Three proposed lower bounds for one electron and charges 3/2 and 3/4 at R = 0.73

In atomic units and in the continuum, h = −∇²/2 − 3/(2r₁) − 3/(4r₂), with the centres fixed 0.73 apart. E is its lowest level.
Test these claims.
(a) Each centre binds the electron by at most its own 1s energy, so E ≥ −9/8 − 9/32.
(b) By Teller's theorem the total energy, with the repulsion (9/8)/0.73, is at least that of the separated parts, so E ≥ −9/8 − (9/8)/0.73.
(c) Give the centres 3/4 and 1/4 of the kinetic energy: E ≥ −(9/8)/(3/4) − (9/32)/(1/4).

Final and intermediate bounds are rounded outwards (lower ones down, upper ones up) unless marked otherwise, with their coefficients and those of P rounded in the safe direction. Gaps come from the printed bounds.

1. A bound that holds. Put ξ = (r₁ + r₂)/0.73, η = (r₂ − r₁)/0.73, x = (1 − η)/2 and ψ = (ξ + c)^σ·e^(βη − pξ)P(x), with σ = 1.6425/(2p) − 1. Then hψ/ψ + 2p²/0.73² = (GP/P − f)/(2r₁r₂), where y = 1/(ξ + c),
f = σ[2pc + σ + 1 − 2(p(c² − 1) + cσ)y + (σ − 1)(c² − 1)y²] and GP = x(1 − x)(4(p² − β²)P + 4βP′ − P″) + (1 − 2x)((2β − 0.5475)P − P′).
By Barta's inequality, P > 0 and GP ≥ P·max f prove that h is at least −2p²/R², with R the distance between the centres. P comes from the power series, and a polynomial is nonnegative on [0, 1] if its coefficients' running sums are.
At p = 0.74, σ = 1.6425/1.48 − 1 ≈ 0.10980, and c = 0.94 gives f ≤ 0.2747 − 0.0037y + 0.0114y² ≤ 0.2759 for 0 < y ≤ 1/1.94.
With β = 0.3, P = 1 − 0.23x + 0.26x² + 0.02x³ has GP − 0.2759P = 0.0066 + 0.000782x − 0.005326x² + 0.553128x³ − 0.513396x⁴ − 0.036608x⁵, with running sums 0.0066, 0.007382, 0.002056, 0.555184, 0.041788, 0.00518.
So E ≥ −2·0.74²/0.73² ≥ −2.0552.

2. A trial state. Take e^(−0.7ξ)Y with Y = 1 + 0.3η + 0.1η². The volume element is (ξ² − η²)dξ dη. So for charges Z₁ and Z₂ and a decay rate w in ξ, ⟨h⟩ = 2⟨w²(ξ² − 1) + (1 − η²)Y′²/Y² − R(Z₁ + Z₂)ξ − R(Z₁ − Z₂)η⟩/(R²⟨ξ² − η²⟩), with separate averages over ξ and η. The weight e^(−1.4ξ) on ξ > 1 gives ⟨ξ⟩ = 12/7 and ⟨ξ²⟩ = 169/49. Also
Y² = 1 + 0.6η + 0.29η² + 0.06η³ + 0.01η⁴ and (1 − η²)Y′² = 0.09 + 0.12η − 0.05η² − 0.12η³ − 0.04η⁴.
The weight Y² has mean 412/375 on |η| < 1, and gives ⟨η⟩ = 159/824, ⟨η²⟩ = 1031/2884 and ⟨(1 − η²)Y′²/Y²⟩ = 49/824. So
⟨h⟩ ≈ 2(0.7²·2.44898 + 0.0594660 − 1.6425·1.71429 − 0.5475·0.192961)/(0.73²(3.44898 − 0.357490)), and ⟨h⟩ ≤ −2.0175.

3. The claims.
(a) comes to −1.4063 (rounded down), and is false: the trial state lies at least 0.6112 below it. Each 1s energy uses the whole kinetic energy, and h has it only once.
(b) comes to −2.6660 (rounded up). That's true, as E ≥ −2.0552, but the argument fails. Teller's theorem is about the Thomas–Fermi functional, not the Schrödinger equation.
(c) comes to −2.625, and is sound. The best share for the first is 2/3, which gives −81/32.

Result: −2.0552 ≤ E ≤ −2.0175. Relative to the trial state's total binding, 2.0175, the gaps are 1.9% (local energy) and 30.1% (claim (c)).